The ground state's angular momentum in a quantum ring in a non-uniform field

The Hamiltonian H = (−i∇ − A)² acts on the continuum ring 2/3 < r < 1, with ∂ψ/∂r = 0 at r = 2/3 and ψ = 0 at r = 1. The field is B = 4 − 8r², in the hole too, so A_φ = 2r − 2r³. Which angular factor e^(imφ) has the lowest level E, and what is E?

Bounds are rounded outwards (lower ones down, upper ones up). Gaps come from the printed numbers.

The enclosed flux is Φ = 2r² − 2r⁴ quanta, and sector m has the potential (m − Φ)²/r². Since 0 ≤ Φ ≤ 0.5, any m < 0 or m > 1 has a higher potential everywhere than the nearer of those two, and can't be lowest. Put r = 2/3 + (1/3)x and call the radial function f(x). For f > 0 obeying the boundary conditions, a sector's lowest level lies within the range of Hf/f (Barta). When its numerator and denominator are expanded in x^j(1 − x)^(n − j), with n the larger degree, Hf/f is a weighted mean of the ratios of their coefficients. Numerical solutions suggest separating the sectors at 26.51.

m = 0: Hf = [−(13122 + 6561x)f″ − 6561f′ + (800 − 80x − 1128x² − 316x³ + 400x⁴ + 264x⁵ + 56x⁶ + 4x⁷)f]/(1458 + 729x), with f′(0) = 0.
  f = (1 − x)(127 + 127x − 55x² − 28x³ + 8x⁴ + x⁵), f′ = −364x + 81x² + 144x³ − 35x⁴ − 6x⁵,
  Hf/f = (4878008 + 7518492x − 33391x² − 1979419x³ − 154848x⁴ + 133452x⁵ + 18384x⁶ − 21756x⁷ − 7080x⁸ + 724x⁹ + 600x¹⁰ + 88x¹¹ + 4x¹²)/(185166 + 277749x + 12393x² − 80919x³ − 8748x⁴ + 7290x⁵ + 729x⁶).
The ratios are 4878008/185166 ≈ 26.34, 66054588/2499741 ≈ 26.42, 404618549/15288588 ≈ 26.47, 1484365491/56055726 ≈ 26.48, 3635692926/137306421 ≈ 26.48, 6268113360/236820024 ≈ 26.47, 7804156194/295025571 ≈ 26.45, 7073323866/267566328 ≈ 26.44, 4633288776/175374801 ≈ 26.42, 2139556680/81034911 ≈ 26.40, 661189149/25060833 ≈ 26.38, 122762871/4658310 ≈ 26.35, 10353258/393660 ≈ 26.30, all below 26.51.

m = 1: Hf = [−(26244 + 26244x + 6561x²)f″ − (13122 + 6561x)f′ + (1681 − 656x + 2524x² + 832x³ + 808x⁴ + 928x⁵ + 376x⁶ + 64x⁷ + 4x⁸)f]/(2916 + 2916x + 729x²).
  f = (1 − x)(378 + 378x − 167x² − 82x³ + 20x⁴ + 9x⁵ − 2x⁶), f′ = −1090x + 255x² + 408x³ − 55x⁴ − 66x⁵ + 14x⁶,
  Hf/f = (29241378 + 58517910x + 24005611x² − 11901405x³ − 8407501x⁴ + 745331x⁵ + 973944x⁶ − 14244x⁷ − 94584x⁸ − 15840x⁹ + 8340x¹⁰ + 2480x¹¹ − 96x¹² − 92x¹³ − 8x¹⁴)/(1102248 + 2204496x + 890838x² − 450522x³ − 302535x⁴ + 24786x⁵ + 34992x⁶ + 729x⁷ − 1458x⁸).
The ratios are 29241378/1102248 ≈ 26.53, 467897202/17635968 ≈ 26.53, 3445703839/129853854 ≈ 26.54, 15484424499/583408494 ≈ 26.54, 47451789008/1787373135 ≈ 26.55, 104924871872/3951120222 ≈ 26.56, 172672798302/6500509767 ≈ 26.56, 214883832222/8087570469 ≈ 26.57, 203235435882/7647492123 ≈ 26.58, 145396663578/5470139709 ≈ 26.58, 77460763239/2913901209 ≈ 26.58, 29803222215/1121086089 ≈ 26.58, 7829101332/294523290 ≈ 26.58, 1256982624/47298249 ≈ 26.58, 93061224/3503574 ≈ 26.56, all above 26.51.

So the ground state has m = 0. Polynomials fitted to flatten Hf/f about the numerical energies, checked exactly, for it and for m = 1, which lies about 0.116 higher:
degree | E ≥ | E ≤ | m = 1 level ≥ | ≤ | E's gap/splitting | seconds
3 | 24.7 | 29.7 | 25.0 | 29.7 | 43 | 0.008
4 | 25.5 | 28.6 | 25.5 | 29.1 | 27 | 0.02
6 | 26.428 | 26.444 | 26.539 | 26.565 | 0.14 | 0.02
8 | 26.43631 | 26.43648 | 26.551896 | 26.551996 | 0.0015 | 0.03
11 | 26.43639590 | 26.43639602 | 26.55194695 | 26.55194711 | 1.0e-6 | 0.04

The candidate sectors' lowest levels are about 26.436 (m = 0) and 26.552 (m = 1).

The lowest sector as B is scaled:
factor | m | lower | upper
0.3 | 0 | 26.0888 | 26.0889
0.55 | 0 | 26.1699 | 26.1700
0.85 | 0 | 26.3304 | 26.3305
1 | 0 | 26.4363 | 26.4364
1.1 | 1 | 26.4708 | 26.4709